A sum of squares for a multi-spin Ising model in a transverse field on an infinite decorated chain of four sites per cell

Each site has a spin ½ with Pauli matrices X, Y, Z, and a string is a product of these. H is the sum of h over all shifts of the site numbers by multiples of 4. Enclose the ground-state energy per cell, e₀, for
  (a) h = −2Z₄Z₅Z₈ − 4Z₄Z₇Z₈ − 5X₁ − 5X₂ − 3X₃ − 5X₄
  (b) h = 2Z₄Z₅Z₈ − Z₄Z₇Z₈ − 3X₁ − 3X₂ − 5X₃ − 3X₄
  (c) h = −2Z₄Z₅Z₈ − 2Z₄Z₇Z₈ − X₁ − X₂ − X₃ − X₄

Bounds are rounded outwards (lower ones down, upper ones up). Unless stated otherwise, percentages come from the rounded numbers as printed.

(a) Giving each term its own lowest eigenvalue, e₀ ≥ −24. The aim is to write the energy as a constant plus squares A†A, whose means cannot be negative. H is unchanged by shifts. Average the ground state over them, and write ≃ between operators that then have equal means. In A†A, two strings with real coefficients leave a cross term only if they commute, and a relative factor i reverses that. Take
  A₁ = 10 − 4Z₄Z₅Z₈ − 9X₅ + 2iZ₄Z₅Y₈
    A₁†A₁ = 201 − 80Z₄Z₅Z₈ − 180X₅ − 16X₈ − 36Z₄Y₅Y₈ ≃ 201 − 80Z₄Z₅Z₈ − 180X₁ − 16X₄ − 36Z₄Y₅Y₈
  A₂ = 2X₃ − 2X₄ − iY₄Z₇Z₈
    A₂†A₂ = 9 − 8X₃X₄ − 4Z₄Z₇Z₈
  A₃ = 5 − 2Z₄Z₇Z₈ − 2X₇ − 3X₈ − iZ₄Y₅Z₈
    A₃†A₃ = 43 − 20Z₄Z₇Z₈ − 20X₇ − 30X₈ + 12X₇X₈ + 6Z₄Y₅Y₈ ≃ 43 − 20Z₄Z₇Z₈ − 20X₃ − 30X₄ + 12X₃X₄ + 6Z₄Y₅Y₈
Let W = A₁†A₁ + 9A₂†A₂ + 6A₃†A₃, and compare it with the energy term by term:
operator | coefficient in W | in 40h
Z₄Z₅Z₈ | −80 | −80
Z₄Z₇Z₈ | 9·(−4) + 6·(−20) = −156 | −160
X₁ | −180 | −200
X₂ | 0 | −200
X₃ | 6·(−20) = −120 | −120
X₄ | −16 + 6·(−30) = −196 | −200
Z₄Y₅Y₈ | −36 + 6·6 = 0 | 0
X₃X₄ | 9·(−8) + 6·12 = 0 | 0
1 | 201 + 9·9 + 6·43 = 540 | 0
So 40h ≃ W − 540 − 4Z₄Z₇Z₈ − 20X₁ − 200X₂ − 4X₄. As ⟨W⟩ ≥ 0 and no string's mean exceeds 1 in size, e₀ ≥ (−540 − 4 − 20 − 200 − 4)/40 = −96/5 = −19.2.

For an upper bound, start from the state with X₁ = X₂ = X₃ = X₄ = 1, repeated every four sites. With c = cos θ and s = sin θ, U = exp(iθG/2) has U†PU = cP + i·sPG if P anticommutes with G. Apply U, with all its repeats, for
  G = Z₄Y₇Z₈, c₁ = 24/25, s₁ = 7/25
Only products of the fixed strings have nonzero means in the starting state, so ⟨Z₄Z₅Z₈⟩ = 0, ⟨Z₄Z₇Z₈⟩ = s₁ = 7/25, ⟨X₁⟩ = ⟨X₂⟩ = 1, ⟨X₃⟩ = c₁ = 24/25, ⟨X₄⟩ = c₁² = 576/625. This gives ⟨h⟩ = −4·(7/25) − 5 − 5 − 3·(24/25) − 5·(576/625) = −18.608.

Hence −19.2 ≤ e₀ ≤ −18.608, a gap of 3.2% of the trial energy's depth below the spectrum's mean (at 0). A ring of 12 sites gives −18.775 (uncertified). Of the unrounded lower bound's slack in that ring, in shares rounded to add up, the squares in turn hold 7%, 17%, 56%, and the leftover terms 20%.

(b) Term by term, e₀ ≥ −17. Average as before. Take
  A₁ = 4 − 4X₇ − iZ₄Y₇Z₈
    A₁†A₁ = 33 − 32X₇ − 8Z₄Z₇Z₈ ≃ 33 − 32X₃ − 8Z₄Z₇Z₈
  A₂ = 3X₁ − 3X₄ + iY₄Z₅Z₈
    A₂†A₂ = 19 − 18X₁X₄ + 6Z₄Z₅Z₈
  A₃ = 4 + Z₄Z₅Z₈ − 2X₅ − 2X₈
    A₃² = 25 + 8Z₄Z₅Z₈ − 16X₅ − 16X₈ + 8X₅X₈ ≃ 25 + 8Z₄Z₅Z₈ − 16X₁ − 16X₄ + 8X₁X₄
Let W = 6A₁†A₁ + 4A₂†A₂ + 9A₃²:
operator | in W | in 48h
Z₄Z₅Z₈ | 4·6 + 9·8 = 96 | 96
Z₄Z₇Z₈ | 6·(−8) = −48 | −48
X₁ | 9·(−16) = −144 | −144
X₂ | 0 | −144
X₃ | 6·(−32) = −192 | −240
X₄ | 9·(−16) = −144 | −144
X₁X₄ | 4·(−18) + 9·8 = 0 | 0
1 | 6·33 + 4·19 + 9·25 = 499 | 0
So 48h ≃ W − 499 − 144X₂ − 48X₃. Thus e₀ ≥ (−499 − 144 − 48)/48 = −691/48 ≥ −14.3959.

For an upper bound, start from the state with X₁ = X₂ = X₃ = X₄ = 1, repeated every four sites. Apply U, with all its repeats, for
  G = Z₄Y₅Z₈, c₁ = 40/41, s₁ = −9/41
Then ⟨Z₄Z₅Z₈⟩ = s₁ = −9/41, ⟨Z₄Z₇Z₈⟩ = 0, ⟨X₁⟩ = c₁ = 40/41, ⟨X₂⟩ = ⟨X₃⟩ = 1, ⟨X₄⟩ = c₁² = 1600/1681. This gives ⟨h⟩ = 2·(−9/41) − 3·(40/41) − 3 − 5 − 3·(1600/1681) ≤ −14.2212.

Hence −14.3959 ≤ e₀ ≤ −14.2212, a gap of 1.2% of the trial energy's depth below the spectrum's mean (at 0). A ring of 12 sites gives −14.270. The squares hold 38%, 18%, 40%, and the leftover terms 4%.

(c) Term by term, e₀ ≥ −8. Average as before. Take
  A₁ = 3 − 4Z₄Z₇Z₈ + 2iZ₄Y₇Z₈ + iZ₄Z₇Y₈
    A₁†A₁ = 30 − 24Z₄Z₇Z₈ − 16X₇ − 8X₈ + 4X₇X₈ ≃ 30 − 24Z₄Z₇Z₈ − 16X₃ − 8X₄ + 4X₃X₄
  A₂ = 4 − 4Z₄Z₅Z₈ − 2X₅ + iY₄Z₅Z₈
    A₂†A₂ = 37 − 32Z₄Z₅Z₈ − 16X₅ − 8X₄ − 4Y₄Y₅Z₈ ≃ 37 − 32Z₄Z₅Z₈ − 16X₁ − 8X₄ − 4Y₄Y₅Z₈
  A₃ = 2X₃ − 5X₄ − 2iZ₄Y₅Z₈ − 4iY₄Z₇Z₈
    A₃†A₃ = 49 − 20X₃X₄ + 20Y₄Y₅Z₈ − 40Z₄Z₇Z₈
Let W = 5A₁†A₁ + 5A₂†A₂ + A₃†A₃:
operator | in W | in 80h
Z₄Z₅Z₈ | 5·(−32) = −160 | −160
Z₄Z₇Z₈ | 5·(−24) − 40 = −160 | −160
X₁ | 5·(−16) = −80 | −80
X₂ | 0 | −80
X₃ | 5·(−16) = −80 | −80
X₄ | 5·(−8) + 5·(−8) = −80 | −80
X₃X₄ | 5·4 − 20 = 0 | 0
Y₄Y₅Z₈ | 5·(−4) + 20 = 0 | 0
1 | 5·30 + 5·37 + 49 = 384 | 0
So 80h ≃ W − 384 − 80X₂. Thus e₀ ≥ (−384 − 80)/80 = −29/5 = −5.8.

For an upper bound, take these blocks side by side (unnormalized, with Z = 1 on ↑), repeated every four sites:
  4|↑↑⟩ + |↓↑⟩ on sites 1 and 4, with ⟨X₁⟩ = 8/17, ⟨X₄⟩ = 0, ⟨Z₄⟩ = 1, ⟨Z₁Z₄⟩ = 15/17
  |↑⟩ + |↓⟩ on site 2, with ⟨X₂⟩ = 1
  4|↑⟩ + |↓⟩ on site 3, with ⟨X₃⟩ = 8/17, ⟨Z₃⟩ = 15/17
A term's mean is the product of its parts' means in the blocks. This gives ⟨h⟩ = −2·(15/17) − 2·(15/17) − 8/17 − 1 − 8/17 = −93/17 ≤ −5.4705.

Hence −5.8 ≤ e₀ ≤ −5.4705, a gap of 6.0% of the trial energy's depth below the spectrum's mean (at 0). A ring of 12 sites gives −5.616. The squares hold 22%, 22%, 56%, and the leftover terms 0%.